Counting pairs by their shells: a lower bound on the ground-state energy of Rh³⁰⁺

In Rh³⁰⁺, 15 electrons move around a fixed nucleus of charge Z = 45. In atomic units their nonrelativistic Hamiltonian is H = Σ h_i + Σ 1/r_ij, with h = −½∇² − Z/r and the second sum over the 105 pairs. We bound the ground-state energy E in the continuum, by reducing H to a function of how many electrons are in each hydrogenic shell. Working is shown rounded, but the final bounds have been verified in exact and interval arithmetic. Bounds on E are rounded outwards, and the windows between them come from the printed numbers. Some other working uses unrounded values, so its last digits may not match, and a number printed as zero may only be small.

The shells K, L, M, N, O, … of h have n = 1, 2, 3, 4, 5, …, levels −1012.5/n², and room for 2n² electrons. An electron in the continuum has h ≥ 0, so it does no better than one in a high shell. Without any repulsion the lowest occupation is K²L⁸M⁵, with the energy −1012.5(2 + 8/4 + 5/9) = −4612.5. From above, the hydrogenic state 1s² 2s² 2p⁶ 3s² 3p³ ⁴S° adds a repulsion of 627.8. Its orbitals do better with the separate charges 44.6 for 1s, 42.9 for 2s, 41 for 2p, 40.1 for 3s and 38.1 for 3p, made orthogonal in order of n, and give E ≤ −4017.7.

A constant repulsion for each type of pair
Name a pair's type A by its two shells, and let Π_A project on the antisymmetric pair states of that type. Let r_A be the largest eigenvalue of r₁₂ within A, and c_AB the norm of its block between A and B. If a state has parts a and b of those types, then with any positive weights y, 2|a||b| ≤ (y_B/y_A)|a|² + (y_A/y_B)|b|². So on any chosen set of types, the matrix of r₁₂ is at most Σ d_A Π_A, with d_A = r_A + Σ c_AB y_B/y_A summed over the other chosen types. Bazley's inequality says that 1/r₁₂ is at least the inverse of that matrix. So 1/r₁₂ ≥ Σ Π_A/d_A, and pairs of the other types keep no repulsion. Then E is at least the lowest energy of any occupation of the shells. Electrons beyond the shells of those types do best to fill the next shells in order, so we consider only occupations in which they do. Each type that we add raises the d of the others.

We quote r and c for Z = 1, rounded up, so that a pair's repulsion is Z/d. Roughly, r² is the sum of the two shells' mean square radii, and the root mean square radius of an s orbital is n√((5n² + 1)/2), or 1.73 for K, 6.48 for L, 14.4 for M and 25.5 for N. If only one occupation mattered, with p_A pairs of type A, the best y_A would be proportional to √p_A/d_A. For each try we optimize the weights against all occupations, to two digits and between 0.000001 and 1.

To choose which types to try at each step, we take the four lowest occupations, less any that lie above the lowest by more than 3% of the window between our two bounds. We rank the types that keep no repulsion in them by their total number of pairs divided by √(n⁴ + n′⁴), a rough measure of r for the shells n and n′. We try adding each of the top three, and the top two together, as far as there are that many. We stop when nothing is left to try, or when every try gains under 0.6% of the window (1.2% if it adds two types).

Start
Take the types within the shells up to L.
type | r | c to the types above | y
KK | 2.19 | – | 0.44
KL | 6.27 | 0.64 | 1
LL | 9.71 | 0.25, 0.88 | 0.9
The lowest occupation is K²L⁸M⁵, at −4612.5 + 45(1/4.16 + 16/7.34 + 28/10.81) = −4387.1. Next come K²L⁷M⁶ at −4287.8 and K²L⁶M⁷ at −4184.4. In K²L⁸M⁵ the couplings cost most for KL, whose d is 6.27 + (0.64·0.44 + 0.88·0.9)/1 = 7.34.

Step 1
In K²L⁸M⁵, the pairs that keep no repulsion are 10 KM, 40 LM and 10 MM.

When both of a type's shells are full, each of its pair states is occupied exactly once, so the mean eigenvalue of r₁₂ can replace the largest. That follows from keeping the block of r₁₂ as a matrix and using the convexity of 1/x. The means are 5.55 for KL and 7.72 for LL.

Some couplings are forbidden by the Pauli principle. In K²L⁸M⁵, a pair of type KL can't become LL. A pair's set of types may depend on the other electrons' shells, since those commute with everything that acts on the pair. So we can leave out any type for which they leave no room, and its coupling with it. An outer type then pays nothing for its coupling to a full inner shell, so the weights should fall steeply outwards, until an occupation with an inner hole comes down level with the lowest.
try | r | lowest occupations, within 0.6 | gain
add KM | 13.62 | K²L⁸M⁵ | 12.5
add LM | 16.81 | K²L⁸M⁵ | 65.2
add MM | 23.32 | K²L⁸M⁵ | 11.6
add KM and LM | 13.62 and 16.81 | K²L⁸M⁵ | 75.6
use the means | – | K²L⁸M⁵ | 37.3
drop the forbidden couplings | – | K²L⁸M⁵ | 39.7
Going by the gain for each type added, we add LM. Of the chosen types, it couples most to LL (c = 2.49) and KL (c = 0.42). The weights become 0.43 for KK, 1 for KL, 0.77 for LL and 0.56 for LM. The lowest occupation is K²L⁸M⁵, at −4612.5 + 45(1/4.33 + 16/7.46 + 28/12.80 + 40/21.11) = −4321.9. Next come K²L⁸M⁴N at −4289.7 and K²L⁸M³N² at −4257.6.

Step 2
In K²L⁸M⁵, the pairs that keep no repulsion are 10 KM and 10 MM.
try | r | lowest occupations, within 0.6 | gain
add KM | 13.62 | K²L⁸M⁵ | 10.4
add MM | 23.32 | K²L⁸M⁵ | 5.8
add KM and MM | 13.62 and 23.32 | K²L⁸M⁵ | 16.0
use the means | – | K²L⁸M⁵ | 29.6
drop the forbidden couplings | – | K²L⁸M⁵ and K²L⁷M⁶ | 80.9
So we drop the forbidden couplings. The weights become 1 for KK, 0.046 for KL, 0.00005 for LL and 0.000001 for LM. The lowest occupation is K²L⁸M⁵, at −4612.5 + 45(1/2.19 + 16/6.27 + 28/9.76 + 40/16.81) = −4240.9. Next come K²L⁷M⁶ at −4240.9 and K²L⁸M⁴N at −4213.1.

Step 3
In K²L⁸M⁵, the pairs that keep no repulsion are 10 KM and 10 MM.
try | r | lowest occupations, within 0.6 | gain
add KM | 13.62 | K²L⁸M⁵ and K²L⁷M⁶ | 30.4
add MM | 23.32 | K²L⁸M⁵ and K²L⁷M⁶ | 18.0
add KM and MM | 13.62 and 23.32 | K²L⁸M⁵ and K²L⁷M⁶ | 47.5
use the means | – | K²L⁸M⁵ and K²L⁷M⁶ | 41.2
Going by the gain for each type added, we use the means. The weights become 1 for KK, 0.033 for KL, 0.0000064 for LL and 0.000001 for LM. The lowest occupation is K²L⁸M⁵, at −4612.5 + 45(1/2.19 + 16/5.55 + 28/8.11 + 40/16.81) = −4199.8. Next come K²L⁷M⁶ at −4199.8 and K²L⁸M⁴N at −4172.0. In K²L⁸M⁵ the couplings cost most for LL, whose d is 7.72 + (2.49·0.000001)/0.0000064 = 8.11.

Step 4
In K²L⁸M⁵, the pairs that keep no repulsion are 10 KM and 10 MM.
try | r | lowest occupations, within 0.6 | gain
add KM | 13.62 | K²L⁸M⁵ and K²L⁷M⁶ | 24.7
add MM | 23.32 | K²L⁸M⁵ and K²L⁷M⁶ | 16.0
add KM and MM | 13.62 and 23.32 | K²L⁷M⁶ and K²L⁸M⁵ | 40.1
Going by the gain for each type added, we add KM. Of the chosen types, it couples most to KL (c = 1.82) and LM (c = 0.71). The weights become 1 for KK, 0.0034 for KL, 0.000004 for LL, 0.00033 for KM and 0.000001 for LM. The lowest occupation is K²L⁸M⁵, at −4612.5 + 45(1/2.19 + 16/5.73 + 28/8.34 + 10/13.62 + 40/16.81) = −4175.1. Next come K²L⁷M⁶ at −4174.9 and K²L⁸M⁴N at −4153.9.

Step 5
In K²L⁸M⁵, the pairs that keep no repulsion are 10 MM.
try | r | lowest occupations, within 0.6 | gain
add MM | 23.32 | K²L⁷M⁶ and K²L⁸M⁵ | 15.5
So we add MM. Of the chosen types, it couples most to LM (c = 2.76) and LL (c = 1.26). The weights become 1 for KK, 0.0089 for KL, 0.000026 for LL, 0.00093 for KM, 0.0000065 for LM and 0.000001 for MM. The lowest occupation is K²L⁷M⁶, at −4471.9 + 45(1/2.20 + 14/6.46 + 21/10.38 + 12/31.04 + 42/27.19 + 15/41.26) = −4159.6. Next come K²L⁸M⁵ at −4159.6 and K²L⁸M⁴N at −4145.6.

The proof
These are the types that we have chosen.
type | r | c to the types above | y
KK | 2.19 | – | 1
KL | 6.27 | 0.64 | 0.0089
LL | 9.71 | 0.25, 0.88 | 0.000026
KM | 13.62 | 0.27, 1.82, 0.41 | 0.00093
LM | 16.81 | 0.16, 0.42, 2.49, 0.71 | 0.0000065
MM | 23.32 | 0.05, 0.16, 1.26, 0.40, 2.76 | 0.000001
There are finitely many occupations to compare, and K²L⁷M⁶ is the lowest of them all. So −4159.7 ≤ E ≤ −4017.7, a window of 142.0.

Where the repulsion went
The hydrogenic state's repulsion is 627.8. Replacing ⟨1/r₁₂⟩ by 1/⟨r₁₂⟩ in each of its pair states leaves 503.7. Using one distance for each type leaves 472.9. Paying for the couplings leaves 452.9.

A second case, with the same method and notation
In Ru²⁰⁺, 24 electrons move around a fixed nucleus of charge Z = 44. In atomic units their nonrelativistic Hamiltonian is H = Σ h_i + Σ 1/r_ij, with h = −½∇² − Z/r and the second sum over the 276 pairs. We bound the ground-state energy E in the continuum, by reducing H to a function of how many electrons are in each hydrogenic shell.

The shells K, L, M, N, O, … of h have n = 1, 2, 3, 4, 5, …, levels −968/n², and room for 2n² electrons. Without any repulsion the lowest occupation is K²L⁸M¹⁴, with the energy −968(2 + 8/4 + 14/9) = −5378. From above, the hydrogenic state 1s² 2s² 2p⁶ 3s² 3p⁶ 3d⁶ ⁵D adds a repulsion of 1274. Its orbitals do better with the separate charges 43.6 for 1s, 41.7 for 2s, 39.9 for 2p, 37.8 for 3s, 35.1 for 3p and 30.8 for 3d, made orthogonal in order of n, and give E ≤ −4227.

We quote r and c for Z = 1, rounded up, so that a pair's repulsion is Z/d. Roughly, r² is the sum of the two shells' mean square radii, and the root mean square radius of an s orbital is n√((5n² + 1)/2), or 1.73 for K, 6.48 for L, 14.4 for M and 25.5 for N.

Start
Take the types within the shells up to L.
type | r | c to the types above | y
KK | 2.19 | – | 0.44
KL | 6.27 | 0.64 | 1
LL | 9.71 | 0.25, 0.88 | 0.9
The lowest occupation is K²L⁸M¹⁴, at −5378 + 44(1/4.16 + 16/7.34 + 28/10.81) = −5157. Next come K²L⁷M¹⁵ at −5063 and K²L⁶M¹⁶ at −4965. In K²L⁸M¹⁴ the couplings cost most for KL, whose d is 6.27 + (0.64·0.44 + 0.88·0.9)/1 = 7.34.

Step 1
In K²L⁸M¹⁴, the pairs that keep no repulsion are 28 KM, 112 LM and 91 MM.

When both of a type's shells are full, each of its pair states is occupied exactly once, so the mean eigenvalue of r₁₂ can replace the largest. The means are 5.55 for KL and 7.72 for LL.

Some couplings are forbidden by the Pauli principle. In K²L⁸M¹⁴, a pair of type KL can't become LL.
try | r | lowest occupations, within 1 | gain
add KM | 13.62 | K²L⁸M¹⁴ | 55
add LM | 16.81 | K²L⁸M¹⁴ | 225
add MM | 23.32 | K²L⁸M¹⁴ | 148
add LM and MM | 16.81 and 23.32 | K²L⁸M¹⁴ | 333
use the means | – | K²L⁸M¹⁴ | 36
drop the forbidden couplings | – | K²L⁸M¹⁴ | 39
Going by the gain for each type added, we add LM. Of the chosen types, it couples most to LL (c = 2.49) and KL (c = 0.42). The weights become 0.39 for KK, 0.94 for KL, 0.62 for LL and 1 for LM. The lowest occupation is K²L⁸M¹⁴, at −5378 + 44(1/4.54 + 16/7.56 + 28/15.22 + 112/18.81) = −4932. Next come K²L⁸M¹³N at −4904 and K²L⁸M¹²N² at −4875.

Step 2
In K²L⁸M¹⁴, the pairs that keep no repulsion are 28 KM and 91 MM.
try | r | lowest occupations, within 1 | gain
add KM | 13.62 | K²L⁸M¹⁴ | 47
add MM | 23.32 | K²L⁸M¹⁴ | 107
add KM and MM | 13.62 and 23.32 | K²L⁸M¹⁴ | 152
use the means | – | K²L⁸M¹⁴ | 23
drop the forbidden couplings | – | K²L⁸M¹⁴ and K²L⁷M¹⁵ | 94
Going by the gain for each type added, we add MM. Of the chosen types, it couples most to LM (c = 2.76) and LL (c = 1.26). The weights become 0.42 for KK, 1 for KL, 0.6 for LL, 0.97 for LM and 0.62 for MM. The lowest occupation is K²L⁸M¹⁴, at −5378 + 44(1/4.51 + 16/7.57 + 28/16.68 + 112/20.62 + 91/29.15) = −4825. Next come K²L⁸M¹³N at −4814 and K²L⁸M¹²N² at −4803.

Step 3
In K²L⁸M¹⁴, the pairs that keep no repulsion are 28 KM.
try | r | lowest occupations, within 1 | gain
add KM | 13.62 | K²L⁸M¹⁴ | 45
add LN | 26.99 | K²L⁸M¹⁴ | 0
add MN | 33.43 | K²L⁸M¹⁴ | 0
add KM and MN | 13.62 and 33.43 | K²L⁸M¹⁴ | 45
use the means | – | K²L⁸M¹⁴ | 21
drop the forbidden couplings | – | K²L⁸M¹⁴ and K²L⁷M¹⁵ | 137
So we drop the forbidden couplings. The weights become 1 for KK, 0.058 for KL, 0.0000051 for LL, 0.0000031 for LM and 0.000001 for MM. The lowest occupation is K²L⁸M¹⁴, at −5378 + 44(1/2.19 + 16/6.27 + 28/11.47 + 112/17.70 + 91/23.32) = −4688. Next come K²L⁷M¹⁵ at −4688 and K²L⁸M¹³N at −4685. In K²L⁸M¹⁴ the couplings cost most for LL, whose d is 9.71 + (2.49·0.0000031 + 1.26·0.000001)/0.0000051 = 11.47.

Step 4
In K²L⁸M¹⁴, the pairs that keep no repulsion are 28 KM.
try | r | lowest occupations, within 1 | gain
add KM | 13.62 | K²L⁷M¹⁵, K²L⁸M¹²N² and K²L⁸M¹¹N³ | 69
add LN | 26.99 | K²L⁷M¹⁵ and K²L⁸M¹⁴ | 0
add MN | 33.43 | K²L⁸M¹⁴ and K²L⁷M¹⁵ | −1
add KM and MN | 13.62 and 33.43 | K²L⁸M¹³N, K²L⁷M¹⁵ and K²L⁸M¹⁴ | 70
use the means | – | K²L⁷M¹⁵ and K²L⁸M¹⁴ | 17
A negative gain comes only from our limits on the weights, since a new type with y → 0 would cost nothing. Going by the gain for each type added, we add KM. Of the chosen types, it couples most to KL (c = 1.82) and LM (c = 0.71). The weights become 1 for KK, 0.0038 for KL, 0.0000037 for LL, 0.0013 for KM, 0.0000026 for LM and 0.000001 for MM. The lowest occupation is K²L⁷M¹⁵, at −5243 + 44(1/2.19 + 14/6.89 + 21/11.80 + 30/18.94 + 105/21.41 + 105/30.50) = −4619. Next come K²L⁸M¹²N² at −4619 and K²L⁸M¹¹N³ at −4618.

Step 5
In K²L⁸M¹²N², the pairs that keep no repulsion are 4 KN, 16 LN, 24 MN and 1 NN.
try | r | lowest occupations, within 1 | gain
add KN | 24.07 | K²L⁷M¹⁵, K²L⁸M¹²N² and K²L⁸M¹¹N³ | 0
add LN | 26.99 | K²L⁸M¹³N, K²L⁸M¹²N² and K²L⁷M¹⁵ | 0
add MN | 33.43 | K²L⁸M¹³N, K²L⁷M¹⁵ and K²L⁸M¹⁴ | 1
add LN and MN | 26.99 and 33.43 | K²L⁸M¹³N, K²L⁷M¹⁵ and K²L⁸M¹⁴ | 1
use the means | – | K²L⁷M¹⁵, K²L⁸M¹²N² and K²L⁸M¹¹N³ | 13
So we use the means. The weights become 1 for KK, 0.0027 for KL, 0.000002 for LL, 0.0013 for KM, 0.0000018 for LM and 0.000001 for MM. The lowest occupation is K²L⁷M¹⁵, at −5243 + 44(1/2.19 + 14/7.15 + 21/12.58 + 30/17.40 + 105/21.11 + 105/28.29) = −4606. Next come K²L⁸M¹²N² at −4605 and K²L⁸M¹¹N³ at −4605. In K²L⁷M¹⁵ the couplings cost most for LM, whose d is 16.81 + (2.49·0.000002 + 2.76·0.000001)/0.0000018 = 21.11.

Step 6
In K²L⁸M¹²N², the pairs that keep no repulsion are 4 KN, 16 LN, 24 MN and 1 NN.
try | r | lowest occupations, within 1 | gain
add KN | 24.07 | K²L⁷M¹⁵, K²L⁸M¹²N² and K²L⁸M¹¹N³ | 0
add LN | 26.99 | K²L⁷M¹⁵, K²L⁸M¹²N² and K²L⁸M¹³N | 0
add MN | 33.43 | K²L⁷M¹⁵, K²L⁸M¹²N² and K²L⁸M¹³N | 0
add LN and MN | 26.99 and 33.43 | K²L⁷M¹⁵, K²L⁸M¹²N² and K²L⁸M¹³N | 0
The gain is small, so we stop.

The proof
These are the types that we have chosen.
type | r | c to the types above | y
KK | 2.19 | – | 1
KL | 6.27 | 0.64 | 0.0027
LL | 9.71 | 0.25, 0.88 | 0.000002
KM | 13.62 | 0.27, 1.82, 0.41 | 0.0013
LM | 16.81 | 0.16, 0.42, 2.49, 0.71 | 0.0000018
MM | 23.32 | 0.05, 0.16, 1.26, 0.40, 2.76 | 0.000001
There are finitely many occupations to compare, and K²L⁷M¹⁵ is the lowest of them all. So −4606 ≤ E ≤ −4227, a window of 379.

Where the repulsion went
The hydrogenic state's repulsion is 1274. Replacing ⟨1/r₁₂⟩ by 1/⟨r₁₂⟩ in each of its pair states leaves 1035. Using one distance for each type leaves 862. Paying for the couplings leaves 777. The occupation K²L⁷M¹⁵ then lies another 5 below K²L⁸M¹⁴.

A third case, with the same method and notation
In Tc¹⁵⁺, 28 electrons move around a fixed nucleus of charge Z = 43. In atomic units their nonrelativistic Hamiltonian is H = Σ h_i + Σ 1/r_ij, with h = −½∇² − Z/r and the second sum over the 378 pairs. We bound the ground-state energy E in the continuum, by reducing H to a function of how many electrons are in each hydrogenic shell.

The shells K, L, M, N, O, … of h have n = 1, 2, 3, 4, 5, …, levels −924.5/n², and room for 2n² electrons. Without any repulsion the lowest occupation is K²L⁸M¹⁸, with the energy −924.5(2 + 8/4 + 18/9) = −5547. From above, the hydrogenic state 1s² 2s² 2p⁶ 3s² 3p⁶ 3d¹⁰ ¹S adds a repulsion of 1633. Its orbitals do better with the separate charges 42.6 for 1s, 40.7 for 2s, 38.8 for 2p, 36.3 for 3s, 33.4 for 3p and 27.9 for 3d, made orthogonal in order of n, and give E ≤ −4111.

Start
Take the types that occur in K²L⁸M¹⁸.
type | r | c to the types above | y
KK | 2.19 | – | 0.38
KL | 6.27 | 0.64 | 0.81
LL | 9.71 | 0.25, 0.88 | 0.55
KM | 13.62 | 0.27, 1.82, 0.41 | 0.56
LM | 16.81 | 0.16, 0.42, 2.49, 0.71 | 0.99
MM | 23.32 | 0.05, 0.16, 1.26, 0.40, 2.76 | 0.7
The occupation K²L⁸M¹⁸ now has the energy −5547 + 43(1/4.82 + 16/9.08 + 28/17.68 + 36/18.59 + 144/20.95 + 153/28.75) = −4787. The lowest occupation is K²L⁸M¹⁶N², at −5457 + 43(1/4.82 + 16/9.08 + 28/17.68 + 32/18.59 + 128/20.95 + 120/28.75) = −4788. Next come K²L⁸M¹⁷N at −4788 and K²L⁸M¹⁵N³ at −4787. In K²L⁸M¹⁶N² the couplings cost most for LM, whose d is 16.81 + (0.16·0.38 + 0.42·0.81 + 2.49·0.55 + 0.71·0.56 + 2.76·0.7)/0.99 = 20.95.

Step 1
In K²L⁸M¹⁶N², the pairs that keep no repulsion are 4 KN, 16 LN, 32 MN and 1 NN.

When both of a type's shells are full, each of its pair states is occupied exactly once, so the mean eigenvalue of r₁₂ can replace the largest. The means are 5.55 for KL, 7.72 for LL, 11.62 for KM, 12.74 for LM and 16.51 for MM.

Some couplings are forbidden by the Pauli principle. In K²L⁸M¹⁸, a pair of type LM can't become MM.
try | r | lowest occupations, within 2 | gain
add KN | 24.07 | K²L⁸M¹⁶N², K²L⁸M¹⁷N, K²L⁸M¹⁵N³ and 1 more | 0
add LN | 26.99 | K²L⁸M¹⁶N², K²L⁸M¹⁷N, K²L⁸M¹⁵N³ and 1 more | 0
add MN | 33.43 | K²L⁸M¹⁷N, K²L⁸M¹⁸ and K²L⁸M¹⁶N² | 1
add LN and MN | 26.99 and 33.43 | K²L⁸M¹⁷N, K²L⁸M¹⁸ and K²L⁸M¹⁶N² | 1
use the means | – | K²L⁸M¹⁷N and K²L⁸M¹⁶N² | 16
drop the forbidden couplings | – | K²L⁸M¹¹N⁷, K²L⁷M¹⁷N², KL⁸M¹⁸N and 3 more | 157
So we drop the forbidden couplings. The weights become 1 for KK, 0.0014 for KL, 0.0000032 for LL, 0.00048 for KM, 0.0000022 for LM and 0.000001 for MM. The lowest occupation is K²L⁸M¹¹N⁷, at −5232 + 43(1/2.19 + 16/6.89 + 28/11.82 + 22/13.62 + 88/18.06 + 55/23.32) = −4631. Next come K²L⁷M¹⁷N² at −4631 and KL⁸M¹⁸N at −4630. In K²L⁸M¹¹N⁷ the couplings cost most for LL, whose d is 9.71 + (2.49·0.0000022 + 1.26·0.000001)/0.0000032 = 11.82.

Step 2
In K²L⁸M¹¹N⁷, the pairs that keep no repulsion are 14 KN, 56 LN, 77 MN and 21 NN.
try | r | lowest occupations, within 2 | gain
add KN | 24.07 | K²L⁸M¹²N⁶, K²L⁷M¹⁷N², K²L⁸M¹³N⁵ and 3 more | 4
add LN | 26.99 | K²L⁷M¹⁷N², K²L⁸M¹⁴N⁴, K²L⁸M¹⁵N³ and 1 more | 11
add MN | 33.43 | K²L⁸M¹⁶N², K²L⁷M¹⁷N² and KL⁸M¹⁸N | 21
add LN and MN | 26.99 and 33.43 | K²L⁷M¹⁷N², K²L⁸M¹⁷N, K²L⁸M¹⁶N² and 1 more | 22
use the means | – | K²L⁷M¹⁶N³, K²L⁸M¹¹N⁷, K²L⁸M¹²N⁶ and 2 more | 13
Going by the gain for each type added, we add MN. Of the chosen types, it couples most to MM (c = 5.37) and LM (c = 1.65). The weights become 1 for KK, 0.0042 for KL, 0.000011 for LL, 0.0019 for KM, 0.000011 for LM, 0.0000051 for MM and 0.000001 for MN. The lowest occupation is K²L⁸M¹⁶N², at −5457 + 43(1/2.19 + 16/7.09 + 28/12.86 + 32/13.62 + 128/18.24 + 120/24.37 + 32/60.82) = −4610. Next come K²L⁷M¹⁷N² at −4610 and KL⁸M¹⁸N at −4609.

Step 3
In K²L⁸M¹⁶N², the pairs that keep no repulsion are 4 KN, 16 LN and 1 NN.
try | r | lowest occupations, within 2 | gain
add KN | 24.07 | K²L⁸M¹⁶N², K²L⁷M¹⁷N² and K²L⁸M¹⁷N | 0
add LN | 26.99 | K²L⁷M¹⁷N², K²L⁸M¹⁷N, K²L⁸M¹⁶N² and 1 more | 1
add NN | 42.95 | K²L⁷M¹⁷N² and K²L⁸M¹⁶N² | 0
add KN and LN | 24.07 and 26.99 | K²L⁷M¹⁷N², K²L⁸M¹⁶N², K²L⁸M¹⁷N and 1 more | 2
use the means | – | K²L⁷M¹⁷N², K²L⁸M¹⁶N² and KL⁸M¹⁸N | 9
So we use the means. The weights become 1 for KK, 0.0028 for KL, 0.0000074 for LL, 0.0016 for KM, 0.0000083 for LM, 0.0000054 for MM and 0.000001 for MN. The lowest occupation is K²L⁷M¹⁷N², at −5329 + 43(1/2.19 + 14/7.31 + 21/12.61 + 34/16.81 + 119/21.02 + 136/28.56 + 34/76.12) = −4601. Next come K²L⁸M¹⁶N² at −4601 and KL⁸M¹⁸N at −4599. In K²L⁷M¹⁷N² the couplings cost most for LM, whose d is 16.81 + (2.49·0.0000074 + 2.76·0.0000054 + 1.65·0.000001)/0.0000083 = 21.02.

Step 4
In K²L⁷M¹⁷N², the pairs that keep no repulsion are 4 KN, 14 LN and 1 NN.
try | r | lowest occupations, within 2 | gain
add KN | 24.07 | K²L⁷M¹⁷N², K²L⁸M¹⁶N² and KL⁸M¹⁸N | 0
add LN | 26.99 | K²L⁷M¹⁷N² and K²L⁸M¹⁶N² | 1
add NN | 42.95 | K²L⁷M¹⁷N² and K²L⁸M¹⁶N² | 0
add KN and LN | 24.07 and 26.99 | K²L⁷M¹⁷N² and K²L⁸M¹⁶N² | 1
The gain is small, so we stop.

The proof
These are the types that we have chosen.
type | r | c to the types above | y
KK | 2.19 | – | 1
KL | 6.27 | 0.64 | 0.0028
LL | 9.71 | 0.25, 0.88 | 0.0000074
KM | 13.62 | 0.27, 1.82, 0.41 | 0.0016
LM | 16.81 | 0.16, 0.42, 2.49, 0.71 | 0.0000083
MM | 23.32 | 0.05, 0.16, 1.26, 0.40, 2.76 | 0.0000054
MN | 33.43 | 0.05, 0.12, 0.78, 0.21, 1.65, 5.37 | 0.000001
There are finitely many occupations to compare, and K²L⁷M¹⁷N² is the lowest of them all. So −4601 ≤ E ≤ −4111, a window of 490.

Where the repulsion went
The hydrogenic state's repulsion is 1633. Replacing ⟨1/r₁₂⟩ by 1/⟨r₁₂⟩ in each of its pair states leaves 1331. Using one distance for each type leaves 1317. Paying for the couplings leaves 1287. The occupation K²L⁷M¹⁷N² then lies another 341 below K²L⁸M¹⁸.

A fourth case, with the same method and notation
In Ru¹⁰⁺, 34 electrons move around a fixed nucleus of charge Z = 44. In atomic units their nonrelativistic Hamiltonian is H = Σ h_i + Σ 1/r_ij, with h = −½∇² − Z/r and the second sum over the 561 pairs. We bound the ground-state energy E in the continuum, by reducing H to a function of how many electrons are in each hydrogenic shell.

The shells K, L, M, N, O, … of h have n = 1, 2, 3, 4, 5, …, levels −968/n², and room for 2n² electrons. Without any repulsion the lowest occupation is K²L⁸M¹⁸N⁶, with the energy −968(2 + 8/4 + 18/9 + 6/16) = −6171. From above, the hydrogenic state 1s² 2s² 2p⁶ 3s² 3p⁶ 3d¹⁰ 4s² 4p⁴ ³P adds a repulsion of 2061. Its orbitals do better with the separate charges 43.5 for 1s, 41.6 for 2s, 39.7 for 2p, 37.6 for 3s, 34.5 for 3p, 28.7 for 3d, 32 for 4s and 28.3 for 4p, made orthogonal in order of n, and give E ≤ −4387.

We quote r and c for Z = 1, rounded up, so that a pair's repulsion is Z/d. Roughly, r² is the sum of the two shells' mean square radii, and the root mean square radius of an s orbital is n√((5n² + 1)/2), or 1.73 for K, 6.48 for L, 14.4 for M, 25.5 for N and 39.7 for O.

Start
Take the types that occur in K²L⁸M¹⁸N⁶.
type | r | c to the types above | y
KK | 2.19 | – | 0.37
KL | 6.27 | 0.64 | 0.78
LL | 9.71 | 0.25, 0.88 | 0.5
KM | 13.62 | 0.27, 1.82, 0.41 | 0.57
LM | 16.81 | 0.16, 0.42, 2.49, 0.71 | 0.99
MM | 23.32 | 0.05, 0.16, 1.26, 0.40, 2.76 | 0.72
KN | 24.07 | 0.17, 0.77, 0.20, 3.78, 0.36, 0.16 | 0.09
LN | 26.99 | 0.10, 0.24, 1.05, 0.44, 3.80, 1.84, 0.73 | 0.17
MN | 33.43 | 0.05, 0.12, 0.78, 0.21, 1.65, 5.37, 0.30, 2.25 | 0.32
NN | 42.95 | 0.02, 0.05, 0.26, 0.11, 0.64, 3.13, 0.25, 1.17, 5.63 | 0.015
The occupation K²L⁸M¹⁸N⁶ now has the energy −6171 + 44(1/4.95 + 16/9.34 + 28/19.38 + 36/19.23 + 144/22.10 + 153/31.41 + 12/64.22 + 48/67.52 + 108/54.10 + 15/386.24) = −5311. The lowest occupation is K²L⁸M¹⁸N⁵O, at −6149 + 44(1/4.95 + 16/9.34 + 28/19.38 + 36/19.23 + 144/22.10 + 153/31.41 + 10/64.22 + 40/67.52 + 90/54.10 + 10/386.24) = −5311. Next come K²L⁸M¹⁸N⁶ at −5311 and K²L⁸M¹⁸N⁴O² at −5311. In K²L⁸M¹⁸N⁵O the couplings cost most for LM, whose d is 16.81 + (0.16·0.37 + 0.42·0.78 + 2.49·0.5 + 0.71·0.57 + 2.76·0.72 + 0.36·0.09 + 3.80·0.17 + 1.65·0.32 + 0.64·0.015)/0.99 = 22.10.

Step 1
In K²L⁸M¹⁸N⁵O, the pairs that keep no repulsion are 2 KO, 8 LO, 18 MO and 5 NO.

When both of a type's shells are full, each of its pair states is occupied exactly once, so the mean eigenvalue of r₁₂ can replace the largest. The means are 5.55 for KL, 7.72 for LL, 11.62 for KM, 12.74 for LM and 16.51 for MM.

Some couplings are forbidden by the Pauli principle. In K²L⁸M¹⁸N⁶, a pair of type NN can't become MN.
try | r | lowest occupations, within 2 | gain
add LO | 40.34 | K²L⁸M¹⁸N⁵O, K²L⁸M¹⁸N⁶, K²L⁸M¹⁸N⁴O² and 3 more | 0
add MO | 46.49 | K²L⁸M¹⁸N⁵O, K²L⁸M¹⁸N⁶, K²L⁸M¹⁸N⁴O² and 3 more | 0
add NO | 56.08 | K²L⁸M¹⁸N⁵O, K²L⁸M¹⁸N⁶, K²L⁸M¹⁸N⁴O² and 4 more | 0
add LO and MO | 40.34 and 46.49 | K²L⁸M¹⁸N⁵O, K²L⁸M¹⁸N⁶, K²L⁸M¹⁸N⁴O² and 3 more | 0
use the means | – | K²L⁸M¹⁷N⁵O², K²L⁸M¹⁷N⁶O, K²L⁸M¹⁷N⁴O³ and 4 more | 36
drop the forbidden couplings | – | K²L⁸M¹⁷O⁷, K²L⁸M¹⁷NO⁶, K²L⁷M¹⁷N⁸ and 3 more | 219
So we drop the forbidden couplings. The weights become 1 for KK, 0.0052 for KL, 0.000029 for LL, 0.0022 for KM, 0.000025 for LM, 0.000013 for MM, 0.00024 for KN, 0.0000031 for LN, 0.0000042 for MN and 0.000001 for NN. The lowest occupation is K²L⁸M¹⁷O⁷, at −5971 + 44(1/2.19 + 16/7.08 + 28/12.09 + 34/14.04 + 136/19.02 + 136/25.30) = −5092. Next come K²L⁸M¹⁷NO⁶ at −5092 and K²L⁷M¹⁷N⁸ at −5092. In K²L⁸M¹⁷O⁷ the couplings cost most for LM, whose d is 16.81 + (2.76·0.000013 + 3.80·0.0000031 + 1.65·0.0000042 + 0.64·0.000001)/0.000025 = 19.02.

Step 2
In K²L⁸M¹⁷O⁷, the pairs that keep no repulsion are 14 KO, 56 LO, 119 MO and 21 OO.
try | r | lowest occupations, within 2 | gain
add KO | 37.54 | K²L⁷M¹⁷N⁸, K²L⁸M¹⁷NO⁶, K²L⁸M¹⁷O⁷ and 4 more | 4
add LO | 40.34 | K²L⁷M¹⁷N⁸, K²L⁸M¹⁷N³O⁴, K²L⁸M¹⁷N²O⁵ and 6 more | 9
add MO | 46.49 | K²L⁷M¹⁷N⁸, K²L⁸M¹⁷N⁴O³, K²L⁸M¹⁷N⁵O² and 4 more | 12
add LO and MO | 40.34 and 46.49 | K²L⁷M¹⁷N⁸, K²L⁸M¹⁷N⁵O², K²L⁸M¹⁷N⁴O³ and 4 more | 13
use the means | – | K²L⁸M¹⁷O⁷, K²L⁷M¹⁷N⁶O², K²L⁷M¹⁷N⁷O and 5 more | 14
So we use the means. The weights become 1 for KK, 0.0052 for KL, 0.000027 for LL, 0.0026 for KM, 0.000026 for LM, 0.000017 for MM, 0.00036 for KN, 0.0000039 for LN, 0.000006 for MN and 0.000001 for NN. The lowest occupation is K²L⁸M¹⁷O⁷, at −5971 + 44(1/2.19 + 16/6.52 + 28/10.45 + 34/14.15 + 136/19.59 + 136/25.40) = −5079. Next come K²L⁷M¹⁷N⁶O² at −5079 and K²L⁷M¹⁷N⁷O at −5079. In K²L⁸M¹⁷O⁷ the couplings cost most for LM, whose d is 16.81 + (2.76·0.000017 + 3.80·0.0000039 + 1.65·0.000006 + 0.64·0.000001)/0.000026 = 19.59.

Step 3
In K²L⁸M¹⁷O⁷, the pairs that keep no repulsion are 14 KO, 56 LO, 119 MO and 21 OO.
try | r | lowest occupations, within 2 | gain
add LO | 40.34 | K²L⁸M¹⁷N²O⁵, K²L⁷M¹⁷N⁸, K²L⁷M¹⁷N⁷O and 6 more | 7
add MO | 46.49 | K²L⁷M¹⁷N⁸, K²L⁸M¹⁷N²O⁵, K²L⁸M¹⁷N³O⁴ and 7 more | 9
add NO | 56.08 | K²L⁸M¹⁷O⁷, K²L⁷M¹⁷N⁸, K²L⁷M¹⁷N⁷O and 4 more | 0
add LO and MO | 40.34 and 46.49 | K²L⁷M¹⁷N⁸, K²L⁸M¹⁷N⁴O³, K²L⁸M¹⁷N³O⁴ and 5 more | 10
Going by the gain for each type added, we add MO. Of the chosen types, it couples most to MN (c = 6.73) and NN (c = 4.39). The weights become 1 for KK, 0.0043 for KL, 0.000022 for LL, 0.0022 for KM, 0.000022 for LM, 0.000015 for MM, 0.00052 for KN, 0.0000057 for LN, 0.0000074 for MN, 0.0000015 for NN and 0.000001 for MO. The lowest occupation is K²L⁷M¹⁷N⁸, at −5942 + 44(1/2.19 + 14/7.30 + 21/12.77 + 34/18.08 + 119/22.81 + 136/31.17 + 16/46.46 + 56/49.25 + 136/53.00 + 28/87.48) = −5069. Next come K²L⁸M¹⁷N²O⁵ at −5069 and K²L⁸M¹⁷N³O⁴ at −5069.

Step 4
In K²L⁸M¹⁷N²O⁵, the pairs that keep no repulsion are 10 KO, 40 LO, 10 NO and 10 OO.
try | r | lowest occupations, within 2 | gain
add KO | 37.54 | K²L⁸M¹⁷N³O⁴, K²L⁷M¹⁷N⁸, K²L⁸M¹⁷N⁴O³ and 5 more | 0
add LO | 40.34 | K²L⁷M¹⁷N⁸, K²L⁸M¹⁷N⁴O³, K²L⁸M¹⁷N³O⁴ and 5 more | 0
add NO | 56.08 | K²L⁷M¹⁷N⁸, K²L⁸M¹⁷N²O⁵, K²L⁸M¹⁷N³O⁴ and 5 more | 0
add LO and NO | 40.34 and 56.08 | K²L⁸M¹⁷N⁴O³, K²L⁷M¹⁷N⁸, K²L⁸M¹⁷N³O⁴ and 7 more | 0
The gain is small, so we stop.

The proof
These are the types that we have chosen.
type | r | c to the types above | y
KK | 2.19 | – | 1
KL | 6.27 | 0.64 | 0.0043
LL | 9.71 | 0.25, 0.88 | 0.000022
KM | 13.62 | 0.27, 1.82, 0.41 | 0.0022
LM | 16.81 | 0.16, 0.42, 2.49, 0.71 | 0.000022
MM | 23.32 | 0.05, 0.16, 1.26, 0.40, 2.76 | 0.000015
KN | 24.07 | 0.17, 0.77, 0.20, 3.78, 0.36, 0.16 | 0.00052
LN | 26.99 | 0.10, 0.24, 1.05, 0.44, 3.80, 1.84, 0.73 | 0.0000057
MN | 33.43 | 0.05, 0.12, 0.78, 0.21, 1.65, 5.37, 0.30, 2.25 | 0.0000074
NN | 42.95 | 0.02, 0.05, 0.26, 0.11, 0.64, 3.13, 0.25, 1.17, 5.63 | 0.0000015
MO | 46.49 | 0.03, 0.09, 0.47, 0.14, 0.90, 2.18, 0.19, 1.77, 6.73, 4.39 | 0.000001
There are finitely many occupations to compare, and K²L⁷M¹⁷N⁸ is the lowest of them all. So −5070 ≤ E ≤ −4387, a window of 683.

Where the repulsion went
The hydrogenic state's repulsion is 2061. Replacing ⟨1/r₁₂⟩ by 1/⟨r₁₂⟩ in each of its pair states leaves 1675. Using one distance for each type leaves 1606. Paying for the couplings leaves 1458. The occupation K²L⁷M¹⁷N⁸ then lies another 356 below K²L⁸M¹⁸N⁶.